A ring of 25 squares around 1/6 of a flux quantum

· · · A B ·
C D E F G ·
H I ○ ○ J K
L M N O P Q
R S T U V W
· · X Y · ·

A flux f = 1/6 threads the hole ○, and the lettered unit squares are field-free, with Neumann walls. Bound the lowest eigenvalue λ₁ of the continuum magnetic Laplacian.

Bounds, including those on the difference between two levels, are rounded outwards (lower ones down, upper ones up). Gaps and that difference come from the printed bounds.

For an upper bound, let ψ have constant modulus, and let its phase change only across the strips from the hole to the outside: E of length 1; AF, HI and JK of length 2; NTX and OUY of length 3. They add like resistors, to Σ1/length = 19/6, so λ₁ ≤ (π/3)²/(25×19/6) ≤ 0.0139.

From below, split ψ into its means on the squares and a remainder, which costs at least π². That gives 1/λ₁ ≤ 1/a + 1/π², where a is the lowest level of the squares' graph Laplacian, with the phase π/3 on MN and ST. Less 0.00586, that matrix has these Gaussian pivots:

square | neighbours | diagonal | pivot
A | B F | 1.99414 | 1.994
B | A G | 1.99414 | 1.493
C | D H | 1.99414 | 1.994
D | C E I | 2.99414 | 2.493
E | D F | 1.99414 | 1.593
F | A E G | 2.99414 | 1.696
G | B F J | 2.99414 | 1.272
H | C I L | 2.99414 | 2.349
I | D H M | 2.99414 | 1.720
J | G K P | 2.99414 | 2.182
K | J Q | 1.99414 | 1.536
L | H M R | 2.99414 | 2.389
M | I L N S | 3.99414 | 2.670
N | M O T | 2.99414 | 2.620
O | N P U | 2.99414 | 2.612
P | J O Q V | 3.99414 | 3.005
Q | K P W | 2.99414 | 1.777
R | L S | 1.99414 | 1.438
S | M R T | 2.99414 | 1.475
T | N S U X | 3.99414 | 2.475
U | O T V Y | 3.99414 | 2.891
V | P U W | 2.99414 | 2.015
W | Q V | 1.99414 | 0.565
X | T Y | 1.99414 | 1.368
Y | U X | 1.99414 | 0.00010

All 25 are positive, so a > 0.00586 and λ₁ ≥ 0.00585. On Crouzeix–Raviart triangles of diameter h:

h | edges | Liu's bound | linear Ritz | gap/Ritz | time
1 | 165 | 0.00633 | 0.00791 | 20% | 10 ms
1/2 | 630 | 0.00675 | 0.00740 | 8.8% | 30 ms
1/4 | 2460 | 0.00693 | 0.00720 | 3.8% | 50 ms
1/8 | 9720 | 0.00701 | 0.00712 | 1.5% | 0.3 s

Given Liu's bound on a higher level, Lehmann–Goerisch with quartic elements encloses two.

f | graph bound | given | λ₁ | λ₂ | strips' bound
1/16 | 0.000832 | λ₃ ≥ 0.275 | 0.001002 to 0.001004 | 0.2197 to 0.2198 | 3π²/15200 ≤ 0.00195
1/8 | 0.00330 | λ₃ ≥ 0.3 | 0.003993 to 0.003994 | 0.1969 to 0.1970 | 3π²/3800 ≤ 0.00780
1/6 | 0.00585 | λ₃ ≥ 0.317 | 0.007061 to 0.007063 | 0.1815 to 0.1816 | 2π²/1425 ≤ 0.0139
1/4 | 0.0128 | λ₃ ≥ 0.35 | 0.01561 to 0.01562 | 0.1521 to 0.1522 | 3π²/950 ≤ 0.0312
3/8 | 0.0271 | λ₃ ≥ 0.394 | 0.03302 to 0.03303 | 0.1141 to 0.1142 | 27π²/3800 ≤ 0.0702
7/16 | 0.0339 | λ₃ ≥ 0.409 | 0.04154 to 0.04155 | 0.1003 to 0.1004 | 147π²/15200 ≤ 0.0955
1/2 | 0.0371 | λ₃ ≥ 0.415 | 0.04551 to 0.04553 | 0.09464 to 0.09465 | 6π²/475 ≤ 0.125

At f = 1/2 they avoid crossing by 0.0491 to 0.0492, and the lower quartic state has these probabilities, in percent and uncertified:

  ·   ·   · 0.4 0.7   ·
2.9 1.9 0.3 0.3 1.2   ·
3.7 3.3   ○   ○ 3.1 3.8
4.8 5.0 5.6 5.5 4.9 4.8
5.5 5.7 6.1 6.1 5.7 5.5
  ·   · 6.6 6.6   ·   ·